The magnetization curve of the spin-1 Heisenberg sawtooth chain with single-ion anisotropy

Each cell n ∈ ℤ has spins aₙ and bₙ of length 1 (ħ = 1), and

H = H₀ − h Sᶻ_total, with H₀ = Σₙ [aₙ·bₙ + bₙ·aₙ₊₁ + aₙ·aₙ₊₁ − 0.25 [(aᶻₙ)² + (bᶻₙ)²]].

Bound M, the ground state's Sᶻ per cell, for h ≥ 0.

Bounds on energies, M and h are rounded outwards (lower ones down, upper ones up). Widths come from the printed bounds.

Let e(h) be the ground-state energy per cell. At h = 3.5, the translates of

K = a₁·b₁ + b₁·a₂ + a₁·a₂ − 0.125 (aᶻ₁)² − 0.125 (aᶻ₂)² − 0.25 (bᶻ₁)² − 1.75 aᶻ₁ − 1.75 aᶻ₂ − 3.5 bᶻ₁

add up to H. The lowest sectors of K begin at −4.464 for total Sᶻ = 0 (7 states), −5.9224 for 1 (6), −5.625 for 2 (3) and −4.5 for 3 (1). The lowest is a root of 64λ⁴ + 712λ³ + 2166λ² + 737λ − 2441. So e(3.5) ≥ −5.923.

Below, L ≤ e comes in the same way from clusters of up to seven spins, with optimized weights. These are separate certificates, which are not printed, and L(3.5) = −5.573 improves on the bound from K. A matrix-product state with ⟨H₀⟩ ≤ ε and magnetization m (both rounded safely) gives e ≤ U = ε − hm, rounded up. Reversing all spins shows that M ≥ 0 for h > 0. A ground state at h is a trial state at h′, so (h′ − h)M ≤ U(h) − L(h′), and the best h′ on each side gives the last column. A cluster certificate proves M = 2 for h > 5.751.

h | ε | m | U | L | proved M
0 | −2.6802 | 0 | −2.6802 | −2.748 | within ±0.45
0.5 | −2.587 | 0.4659 | −2.8199 | −2.904 | 0.14 to 0.68
1 | −2.4629 | 0.6229 | −3.0858 | −3.155 | 0.36 to 0.94
1.5 | −1.9746 | 1 | −3.4746 | −3.554 | 0.63 to 1.05
2 | −1.9746 | 1 | −3.9746 | −4.035 | 0.84 to 1.07
2.5 | −1.9746 | 1 | −4.4746 | −4.53 | 0.92 to 1.10
3 | −1.9746 | 1 | −4.9746 | −5.038 | 0.94 to 1.20
3.5 | −1.3045 | 1.2011 | −5.5083 | −5.573 | 0.98 to 1.39
4 | −0.7278 | 1.3549 | −6.1474 | −6.199 | 1.14 to 1.53
4.5 | −0.0569 | 1.5127 | −6.864 | −6.912 | 1.33 to 1.66
5 | 0.6735 | 1.6667 | −7.66 | −7.693 | 1.49 to 1.81
5.5 | 1.4779 | 1.8196 | −8.5299 | −8.563 | 1.67 to 1.95
6 | 2.5 | 2 | −9.5 | −9.5 | 2

The trial states stay at m ≈ 1 (1/2 of saturation) from h = 1.5 to 3, but with U − L up to 0.0794 there, M is held only loosely. The trial state at h = 1.5 has, averaged over n, ⟨aᶻₙ⟩ = 0.049, ⟨bᶻₙ⟩ = 0.951, ⟨aₙ·bₙ⟩ = −0.140, ⟨bₙ·aₙ₊₁⟩ = −0.140, ⟨aₙ·aₙ₊₁⟩ = −1.248, ⟨(aᶻₙ)²⟩ = 0.833 and ⟨(bᶻₙ)²⟩ = 0.952.

At h = 2.5, the rows 1.5 and 3.5 give (−3.554 + 4.4746)/1 ≤ M ≤ (−4.4746 + 5.573)/1. That interval depends on the cluster (a run of sites in the order a₁, b₁, a₂, …) as follows.

best of up to three clusters of each length, by the sum of both L | L(1.5) | L(3.5) | M(2.5) | width, as a part of saturation | time
a₁b₁a₂ | −3.924 | −5.923 | 0.55 to 1.45 | 45% | 0.03 s
a₁…b₂ | −3.924 | −5.923 | 0.55 to 1.45 | 45% | 0.1 s
a₁…a₃ | −3.61 | −5.643 | 0.86 to 1.17 | 16% | 0.2 s
a₁…b₃ | −3.609 | −5.643 | 0.86 to 1.17 | 16% | 1 s
first table (up to 7 spins) | −3.554 | −5.573 | 0.92 to 1.10 | 9.0% | 1 s

The rounded table can't prove an exactly flat plateau, but it limits how wide one can be. A state of magnetization M has ⟨H₀⟩ ≥ L + hM for every row of the first table. To be a ground state it must lie at or below every trial energy, which is possible only between the fields listed here for chosen values of M.

M | ⟨H₀⟩ ≥ | lowest h | highest h
0 | −2.748 | 0 | (−2.587 + 2.748)/0.4659 ≤ 0.35
1 | −2.03 | (−2.03 + 2.4629)/(1 − 0.6229) ≥ 1.14 | (−1.3045 + 2.03)/(1.2011 − 1) ≤ 3.61